Moment hierarchy for the transverse-field Ising ferromagnet on the bilayer Cairo pentagonal lattice, J = (−1, −1, −1, −1), h = 2.5

Spins 1/2 with Pauli matrices X, Y, Z sit on the infinite bilayer Cairo pentagonal lattice. Its 2D cell has twelve sites (A1 to A4, B1 to B8), and B7(0,−1) is B7 shifted by (0,−1) cells. Each cell's 26 bonds form four symmetry classes:
class 1, J₁ = −1: A1–B1, A1–B2, A1–B3, A1–B7(0,−1), A2–B4, A2–B5(0,1), A2–B6, A2–B8(1,0), A3–B1(1,0), A3–B2, A3–B3(1,1), A3–B7, A4–B4, A4–B5(−1,0), A4–B6(0,−1), A4–B8 (in a layer, making separate nets)
class 2, J₂ = −1: B1–B7, B2–B3(1,0), B4–B5, B6–B8 (in a layer, making dimers)
class 3, J₃ = −1: A1–A4, A2–A3 (rungs, making dimers)
class 4, J₄ = −1: B1–B8, B2–B4, B3–B5(−1,0), B6–B7 (rungs, making dimers)
H = Σ J ZᵢZⱼ − h Σ Xᵢ counts each bond once, with h = 2.5. Bound the ground-state energy per site, e.

Bounds and proved ranges are rounded outwards (lower ends down, upper ends up). Gaps and percentages come from the printed numbers.

Let z₁, z₂, z₃, z₄ be the means of ⟨ZZ⟩ over each class and x(A), x(B) those of ⟨X⟩ over each letter's sites. Then e = −(4/3)z₁ − (1/3)z₂ − (1/6)z₃ − (1/3)z₄ − (5/6)x(A) − (5/3)x(B). Squares give a first bound. Products are symmetrized, so that anticommuting strings cancel, and a string outside H is bounded by ±1.
Call A1 site 0 and B1, B2, B3, B7(0,−1), A4 sites 1 to 5, with T₁ = Z₀Z₁+Z₀Z₂+Z₀Z₃+Z₀Z₄, T₂ = Z₀Z₅ and T₃ = X₀. For V = −1.3 + 0.2 T₁ + 0.2 T₂ + T₃,
  0 ≤ V² = 1.69 − 0.52 T₁ − 0.52 T₂ − 2.6 T₃ + 0.04 T₁² + 0.08 T₁T₂ + 0.4 T₁T₃ + 0.04 T₂² + 0.4 T₂T₃ + T₃².
On average T₁ = 4z₁, T₂ = z₃, T₃ = x(A), T₁² ≤ 16, T₁T₂ ≤ 4, T₁T₃ = 0, T₂² = 1, T₂T₃ = 0 and T₃² = 1, so −2.08 z₁ − 0.52 z₃ − 2.6 x(A) ≥ −3.69.
Call B1 site 0 and A1, A3(−1,0), B7, B8 sites 1 to 4, with T₁ = Z₀Z₁+Z₀Z₂, T₂ = Z₀Z₃, T₃ = Z₀Z₄ and T₄ = X₀. For V = −1.3 + 0.2 T₁ + 0.2 T₂ + 0.2 T₃ + T₄,
  0 ≤ V² = 1.69 − 0.52 T₁ − 0.52 T₂ − 0.52 T₃ − 2.6 T₄ + 0.04 T₁² + 0.08 T₁T₂ + 0.08 T₁T₃ + 0.4 T₁T₄ + 0.04 T₂² + 0.08 T₂T₃ + 0.4 T₂T₄ + 0.04 T₃² + 0.4 T₃T₄ + T₄².
On average T₁ = 2z₁, T₂ = z₂, T₃ = z₄, T₄ = x(B), T₁² ≤ 4, T₁T₂ ≤ 2, T₁T₃ ≤ 2, T₁T₄ = 0, T₂² = 1, T₂T₃ ≤ 1, T₂T₄ = 0, T₃² = 1, T₃T₄ = 0 and T₄² = 1, so −1.04 z₁ − 0.52 z₂ − 0.52 z₄ − 2.6 x(B) ≥ −3.33.
Multiplying by 25/78 and 25/39 and adding gives e ≥ −3.3174.

Any state bounds e from above. These repeat a unit along the given cell vectors, perhaps with commuting or disjoint gates on top, so that interval arithmetic can evaluate them on the infinite lattice.
optimized unit | repeated by | e ≤
twelve unentangled spins | (1,0) (0,1) | −2.8927
twelve spins with 26 commuting gates exp(−iθSᶻSᶻ), one a bond, in local axes | (1,0) (0,1) | −2.9106
one 16-site and one 8-site cluster | (1,0) (0,2) | −2.9056
one 12-site cluster joined by three 4-site gates | (1,0) (0,1) | −2.9119

The matrix ⟨P†Q⟩ over any list of operators is positive semidefinite in every state. A ground state averaged over symmetries keeps its energy, so entries can be equated under translations and 16 point operations, and many vanish or coincide by spin symmetries and time reversal. Optimizing over the remaining entries, or moments, is a semidefinite program, whose dual certificate is verified in interval arithmetic. Lists are centred on A1 and B1, with 1 included, and reach is the sum of an operator's sites' distances from the centre, in bonds. For example, with A1, B1, A4, B2 as sites 0 to 3, the matrix's real part includes
P \ Q | Z₀ | Z₁ | Z₂ | Z₃ | iY₀
Z₀ | 1 | z₁ | z₃ | z₁ | x(A)
Z₁ | z₁ | 1 | ⟨Z₁Z₂⟩ | ⟨Z₁Z₃⟩ | 0
Z₂ | z₃ | ⟨Z₁Z₂⟩ | 1 | ⟨Z₁Z₂⟩ | 0
Z₃ | z₁ | ⟨Z₁Z₃⟩ | ⟨Z₁Z₂⟩ | 1 | 0
iY₀ | x(A) | 0 | 0 | 0 | 1

rung | operators added (how many at each centre) | moments | e ≥ | relative gap to −2.9119 | seconds
1 | X, Y, Z to reach 1 (18+15); H's own bond strings to reach 1 (5+4) | 44 | −3.0348 | 4.2% | <0.1
2 | X, Y, Z to reach 3 (114+108); H's own bond strings to reach 6 (61+57) | 623 | −2.9540 | 1.4% | 0.7
3 | other Pauli strings on bonds to reach 1 (40+32) | 1266 | −2.9288 | 0.58% | 2
4 | X, Y, Z to reach 5 (306+294); other Pauli strings on bonds to reach 4 (200+168) | 4319 | −2.9192 | 0.25% | 37

Starting from rung 3's −2.9288, each group of operators is either dropped or extended by one shell, and the extensions' gains were used to choose rung 4:
operators | e ≥ if dropped | next reach (how many) | moments | e ≥ if extended
X, Y, Z | −2.9891 | 4 (198+189) | 1810 | −2.9261
H's own bond strings | −2.9290 | 7 (105+99) | 1666 | −2.9285
other Pauli strings on bonds | −2.9540 | 3 (168+144) | 2595 | −2.9220
Dropping X, Y, Z costs most, 0.0603 or 357% of that rung's gap. Of the extensions that were run, that of other Pauli strings on bonds gains most, 0.0068 or 40% of that rung's gap.

Rung 4 raises the −3.3174 worked out above to −2.9192, with a separate certificate that isn't printed. So −2.9192 ≤ e ≤ −2.9119, which is 0.0192 to 0.0265 below the unentangled state's −2.8927. Quantum Monte Carlo on 768 sites at temperature 1/10 gives an uncertified −2.9115 ± 0.0007, which is 0.0004 above the upper bound, but within its error of it. Minimizing and maximizing a mean under rung 3 and e ≤ −2.9119 bounds it too.
symmetry-averaged mean | rung 4, uncertified | best trial state | proved range
z₁ | 0.639 | 0.647 | 0.513 to 0.739
z₂ | 0.605 | 0.612 | 0.458 to 0.727
z₃ | 0.681 | 0.689 | not run
z₄ | 0.607 | 0.613 | not run
x(A) | 0.573 | 0.561 | not run
x(B) | 0.643 | 0.635 | 0.542 to 0.748
ZZ on A1–B4 (2 steps) | 0.620 | not run | 0.473 to 0.731
ZZ on A1–B7 (2 steps) | 0.615 | not run | 0.460 to 0.729
ZZ on A1–B5 (3 steps) | 0.612 | not run | 0.450 to 0.728
ZZ on A1–A2 (3 steps) | 0.656 | not run | not run
ZZ on A1–B4(0,−1) (4 steps) | 0.608 | not run | not run

At other values of h, rung 3 and a state with commuting gates, its repeating unit and angles chosen afresh for each row, give these bounds, beside some of the rung's uncertified means:
h | e ≥ | e ≤ | relative gap | x(A) | x(B) | ZZ on A1–B4
1 | −2.2845 | −2.2837 | 0.035% | 0.21 | 0.25 | 0.95
1.5 | −2.4350 | −2.4311 | 0.16% | 0.33 | 0.38 | 0.87
2 | −2.6491 | −2.6394 | 0.37% | 0.45 | 0.52 | 0.77
3 | −3.2755 | −3.2478 | 0.85% | 0.73 | 0.78 | 0.42
3.5 | −3.6881 | −3.6553 | 0.90% | 0.87 | 0.89 | 0.21
4.5 | −4.6286 | −4.6165 | 0.26% | 0.96 | 0.97 | 0.05